Two-dimensional H in a trap and in an electric field of 0.3, odd in x: a lower bound from the local energy, built term by term

An electron moves in the xz plane at distance r from a nucleus of charge 1 fixed at the origin. A harmonic trap of frequency 0.3 is centred on the origin. An electric field of 0.3 is parallel to z. E is the lowest level that is odd in x. In atomic units
  H = −∇²/2 + V, with V = −1/r + 3z/10 + 9r²/200.
A large variational calculation gives E ≈ −0.221069 (computed). The task is to prove a lower bound without a basis set.

The configurations are |z| ≤ r. The lowest state is unique and has no nodes beyond those that its symmetry forces, so it is χ times a function of r and z, where χ = x. As ∇²χ = 0, ∇²(χf) = χΔf, where Δf = ∇²f + 2∇χ·∇f/χ. Then
  |∇r|² = 1, |∇z|² = 1, ∇r·∇z = z/r, Δr = 3/r, Δz = 0.

The local energy of φ = χ exp(−S) is
  W = Hφ/φ = V + ΔS/2 − |∇S|²/2.
For any state ψ of this form, integration by parts gives ⟨ψ|H − W|ψ⟩ = ∫|∇ψ − ψ∇φ/φ|²/2 ≥ 0, so E ≥ inf W (Barta's inequality). Here S must be finite inside the region. It may have cusps, but no kink across a line, which would add a delta function to W. W is concave in the coefficients of S, so optimizing them is a convex problem with one constraint for each configuration, and only a few constraints are active. Adding a multiple of f to S changes W at the rate Δf/2 − ∇S·∇f. It can raise the best bound by at most its coefficient times the sum of these rates, weighted by the active constraints' Lagrange multipliers. Limits are for ε → 0⁺. Where W diverges, the constraint is that its leading coefficient is not negative, and the rates are those of that coefficient. The rates use the printed coefficients. Multipliers and optimized values are only computed. The multipliers add up to 1, apart from those where W diverges, and negligible ones are left out. “Proved” means that W ≥ the bound, with its denominators cleared, was verified rigorously for all configurations by Bernstein subdivision. Proved bounds are rounded down, and the gaps and their percentages come from the bounds and E as printed.

Start with S = αr + βz, for which
  W = (3α − 2)/(2r) − α²/2 − β²/2 − αβz/r + 3z/10 + 9r²/200.
With β = 0.6 and α = 1, E ≥ −0.45 is proved, which leaves a gap of 0.23 to the computed E.
At the optimum, the active constraints are:
  (1) r = 3.7, z = −3.7 (along −z): multiplier 0.81
  (2) r = 1.07, z = 1.07 (along +z): multiplier 0.19
Constraint (1) lies on r = ℓ, z = −ℓ for some ℓ, where
  W = (3α − 2)/(2ℓ) − (α − β)²/2 − 3ℓ/10 + 9ℓ²/200.

Each new term comes from a scan of simple ones, with constants sized from the variational wave function. Every candidate in turn is added, with all the coefficients roughly optimized, and one is picked by how much of the gap it closes, with a penalty for a long Δf. The other candidates shown are sampled afterwards, favouring those that gain, but leaving out any that beat it or nearly tie. Pairs of the candidates shown are tried too, though some may be skipped. A pair is kept only if it looks clearly better than those tried that include the term picked and have no tiny coefficient. The search also tries dropping a term that it added earlier, or changing any constant in it. These tries are reported only when they are adopted.

Round 1. About 45 candidates are tried for a term γf, including these:
  f = z²/(3 + r)², Δf = 2/(3 + r)² − 14z²/(r(3 + r)³) + 6z²/(3 + r)⁴.
  f = z/(1 + r)², Δf = 6z/(1 + r)⁴ − 10z/(r(1 + r)³).
  f = z³/(3 + r)³, Δf = 6z/(3 + r)³ − 27z³/(r(3 + r)⁴) + 12z³/(3 + r)⁵.
  f = r² − z², Δf = 6.
  f = z²/r, Δf = 2/r − 5z²/r³.
  f = z²/(1 + r), Δf = 2/(1 + r) − 7z²/(r(1 + r)²) + 2z²/(1 + r)³.
  f = 1/(2 + r − z), Δf = −3/(r(2 + r − z)²) + 4/(2 + r − z)³ − 4z/(r(2 + r − z)³).
With all the coefficients optimized again:
  f | rates at (1), (2) | weighted sum | best γ | bound
  z²/(3 + r)² | −0.073, −0.19 | −0.095 | −1.6 | −0.333
  z/(1 + r)² | 0.015, −0.38 | −0.060 | −0.94 | −0.422
  z³/(3 + r)³ | 0.057, −0.062 | 0.034 | 2.7 | −0.372
  r² − z² | 3, 3 | 3 | 0.066 | −0.322
  z²/r | −0.81, −3.0 | −1.2 | −0.13 | −0.340
  z²/(1 + r) | −0.62, −1.5 | −0.79 | −0.16 | −0.339
  1/(2 + r − z) | 0.0093, −0.35 | −0.059 | −1.7 | −0.403
Keep r² − z², so that S = αr + βz + γ(r² − z²).
With γ = 0.07, β = 0.5 and α = 0.7, E ≥ −0.324 is proved, which leaves a gap of 0.10.
At the optimum, the active constraint is:
  (1) r = 3.28, z = −2.54 (at 141° to +z): multiplier 1

Round 2. About 40 candidates are tried for a term δf, including these:
  f = z³/(10 + r), Δf = 6z/(10 + r) − 9z³/(r(10 + r)²) + 2z³/(10 + r)³.
  f = z²/(10 + r), Δf = 2/(10 + r) − 7z²/(r(10 + r)²) + 2z²/(10 + r)³.
  f = z³/r, Δf = 6z/r − 7z³/r³.
  f = ln(3 + r + z), Δf = 3/(r(3 + r + z)) − 2/(3 + r + z)² − 2z/(r(3 + r + z)²).
  f = ln(3 + r²), Δf = 8/(3 + r²) − 4r²/(3 + r²)².
  f = r², Δf = 8.
With all the coefficients optimized again:
  f | rate at (1) | best δ | bound
  z³/(10 + r) | −0.44 | −0.097 | −0.287
  z²/(10 + r) | 0.041 | 0.38 | −0.310
  z³/r | −1.2 | −0.024 | −0.297
  ln(3 + r + z) | −0.015 | −0.72 | −0.311
  ln(3 + r²) | −0.060 | −1.0 | −0.289
  r² | 0.74 | 0.031 | −0.304
Keep z³/(10 + r), so that S = αr + βz + γ(r² − z²) + δz³/(10 + r).
With δ = −0.1, γ = 0.08, β = 0.54 and α = 0.7, E ≥ −0.29 is proved, which leaves a gap of 0.069.
At the optimum, the active constraints are:
  (1) r = 3.24, z = −1.92 (at 126° to +z): multiplier 0.59
  (2) r = 3.95, z = −3.95 (along −z): multiplier 0.32
  (3) r = 0.44, z = 0.44 (along +z): multiplier 0.09
Constraint (3) lies on r = ℓ, z = ℓ for some ℓ, where
  W = (3α − 2)/(2ℓ) + 3γ + 3ℓ/10 + 9ℓ²/200 + 3δℓ/(10 + ℓ) − 9δℓ²/(2(10 + ℓ)²) + δℓ³/(10 + ℓ)³ − (α + β + 3δℓ²/(10 + ℓ) − δℓ³/(10 + ℓ)²)²/2.

Round 3. About 40 candidates are tried for a term ηf, including these:
  f = ln(30 + r²), Δf = 8/(30 + r²) − 4r²/(30 + r²)².
  f = ln(2 + z²), Δf = 2/(2 + z²) − 4z²/(2 + z²)².
  f = z/(3 + r²), Δf = 8r²z/(3 + r²)³ − 12z/(3 + r²)².
  f = ln(3 + r + z).
  f = ln(10 + r²), Δf = 8/(10 + r²) − 4r²/(10 + r²)².
  f = z³/r.
  f = ln(5 + z²), Δf = 2/(5 + z²) − 4z²/(5 + z²)².
With all the coefficients optimized again:
  f | rates at (1), (2), (3) | weighted sum | best η | bound
  ln(30 + r²) | −0.036, −0.0076, 0.096 | −0.015 | −1.4 | −0.274
  ln(2 + z²) | −0.022, −0.25, −0.12 | −0.10 | −0.094 | −0.283
  z/(3 + r²) | −0.025, 0.013, −0.59 | −0.064 | −0.88 | −0.264
  ln(3 + r + z) | −0.101, 0.127, 0.109 | −0.0091 | −0.25 | −0.286
  ln(10 + r²) | −0.096, −0.035, 0.28 | −0.043 | −0.91 | −0.256
  z³/r | −1.71, 4.16, −1.59 | 0.18 | no gain (meaning under about 1% of what is left to gain)
  ln(5 + z²) | 0.037, −0.20, −0.031 | −0.045 | −0.10 | −0.286
Keep ln(10 + r²), so that S = αr + βz + γ(r² − z²) + δz³/(10 + r) + η ln(10 + r²).
With η = −0.9, δ = −0.148, γ = 0.108, β = 0.46 and α = 0.75, E ≥ −0.258 is proved, which leaves a gap of 0.037.
At the optimum, the active constraints are:
  (1) r = 2.75, z = −1.81 (at 131° to +z): multiplier 0.91
  (2) r = 4, z = −4 (along −z): multiplier 0.08
  (3) r = 0.4, z = 0.4 (along +z): multiplier 0.01
  (4) r = 1.03/ε, z = 0.97/ε (far away, at 20° to +z): the coefficient of 1/ε² in W, multiplier 0.51

Round 4. About 40 candidates are tried for a term ζf, including these:
  f = z³/(10 + r)³, Δf = 6z/(10 + r)³ − 27z³/(r(10 + r)⁴) + 12z³/(10 + r)⁵.
  f = z², Δf = 2.
  f = rz, Δf = 5z/r.
  f = z³/r², Δf = 6z/r² − 12z³/r⁴.
  f = z³/(1 + r), Δf = 6z/(1 + r) − 9z³/(r(1 + r)²) + 2z³/(1 + r)³.
  f = ln(20 + z²), Δf = 2/(20 + z²) − 4z²/(20 + z²)².
  f = z²/r.
With all the coefficients optimized again:
  f | rates at (1), (2), (3), (4) | weighted sum | best ζ | bound
  z³/(10 + r)³ | −0.0022, 0.0064, 0.00042, 0 | −0.0015 | −3.9 | −0.252
  z² | 1.1, −2.8, 0.094, 0.55 | 1.1 | 0.034 | −0.246
  rz | −0.72, 1.3, 1.6, 0.52 | −0.27 | −0.012 | −0.255
  z³/r² | −0.48, 1.2, −8.6, 0 | −0.43 | −0.017 | −0.253
  z³/(1 + r) | −1.2, 3.3, 0.16, 0.59 | −0.53 | −0.011 | −0.251
  ln(20 + z²) | 0.037, −0.10, 0.0039, 0 | 0.026 | 0.42 | −0.248
  z²/r | 0.27, −0.85, −4.9, 0 | 0.13 | 0.031 | −0.254
Keep z², so that S = αr + βz + γ(r² − z²) + δz³/(10 + r) + η ln(10 + r²) + ζz².
With ζ = 0.03, η = −1.27, δ = −0.105, γ = 0.12, β = 0.48 and α = 0.805, E ≥ −0.247 is proved, which leaves a gap of 0.026.
At the optimum, the active constraints are:
  (1) r = 3.78, z = −2.84 (at 139° to +z): multiplier 0.54
  (2) r = 1.17, z = −0.11 (at 95° to +z): multiplier 0.37
  (3) r = 4.4, z = −4.4 (along −z): multiplier 0.09

Round 5. About 35 candidates are tried for a term κf, including these:
  f = z³/(10 + r)³.
  f = z²/(1 + r).
  f = z²/(3 + r²), Δf = 2/(3 + r²) − 16z²/(3 + r²)² + 8r²z²/(3 + r²)³.
  f = z/(3 + r)², Δf = 6z/(3 + r)⁴ − 10z/(r(3 + r)³).
With all the coefficients optimized again:
  f | rates at (1), (2), (3) | weighted sum | best κ | bound
  z³/(10 + r)³ | −0.00099, −0.00025, 0.0088 | 0.00016 | no gain
  z²/(1 + r) | −0.0030, 0.50, −0.79 | 0.11 | 0.0077 | −0.2460
  z²/(3 + r²) | 0.017, 0.25, −0.16 | 0.087 | 0.015 | −0.2459
  z/(3 + r)² | −0.00094, −0.021, 0.0059 | −0.0077 | −3.1 | −0.2282
Keep z/(3 + r)², so that S = αr + βz + γ(r² − z²) + δz³/(10 + r) + η ln(10 + r²) + ζz² + κz/(3 + r)².
With κ = −3.1, ζ = 0.08, η = −0.75, δ = −0.044, γ = 0.1174, β = 0.777 and α = 0.7013, E ≥ −0.2283 is proved, which leaves a gap of 0.0072.
At the optimum, the active constraints are:
  (1) r = 4.06, z = −2.3 (at 125° to +z): multiplier 0.34
  (2) r = 3.8, z = −3.8 (along −z): multiplier 0.33
  (3) r = 1.3, z = 0.1 (at 86° to +z): multiplier 0.19
  (4) r = 1.4, z = −1.4 (along −z): multiplier 0.14

Round 6. About 30 candidates are tried for a term νf, including these:
  f = z³/r².
  f = z/(10 + r²), Δf = 8r²z/(10 + r²)³ − 12z/(10 + r²)².
  f = z²/(1 + r)², Δf = 2/(1 + r)² − 14z²/(r(1 + r)³) + 6z²/(1 + r)⁴.
  f = 1/(5 + r − z), Δf = −3/(r(5 + r − z)²) + 4/(5 + r − z)³ − 4z/(r(5 + r − z)³).
  f = ln(1 + r + z), Δf = 3/(r(1 + r + z)) − 2/(1 + r + z)² − 2z/(r(1 + r + z)²).
With all the coefficients optimized again:
  f | rates at (1), (2), (3), (4) | weighted sum | best ν | bound
  z³/r² | −0.53, 1.2, 0.16, 2.2 | 0.55 | 0.0033 | −0.2267
  z/(10 + r²) | −0.015, 0.020, −0.059, 0.055 | −0.0020 | −0.17 | −0.2280
  z²/(1 + r)² | 0.077, −0.14, 0.16, −0.37 | −0.041 | −0.074 | −0.2267
  1/(5 + r − z) | 0.00588, 0.00476, −0.0164, −0.00745 | −0.00059 | −7.3 | −0.2263
  ln(1 + r + z) | −0.27, 0.39, −0.36, 1.1 | 0.12 | 0.037 | −0.2261
Keep ln(1 + r + z), so that S = αr + βz + γ(r² − z²) + δz³/(10 + r) + η ln(10 + r²) + ζz² + κz/(3 + r)² + ν ln(1 + r + z).
With ν = 0.04, κ = −4, ζ = 0.088, η = −0.7, δ = −0.038, γ = 0.1166, β = 0.8126 and α = 0.689, E ≥ −0.2263 is proved, which leaves a gap of 0.0052.

In all, S = 0.689r + 0.8126z + 0.1166(r² − z²) − 0.038z³/(10 + r) − 0.7 ln(10 + r²) + 0.088z² − 4z/(3 + r)² + 0.04 ln(1 + r + z)
gives E ≥ −0.2263. The gap is 2.3% of the first one. Optimized, all the terms give −0.2261, and leaving out one that was added earlier would give:
  without r² − z²: −0.320
  without z³/(10 + r): −0.2340
  without ln(10 + r²): −0.2382
  without z²: −0.253
  without z/(3 + r)²: −0.245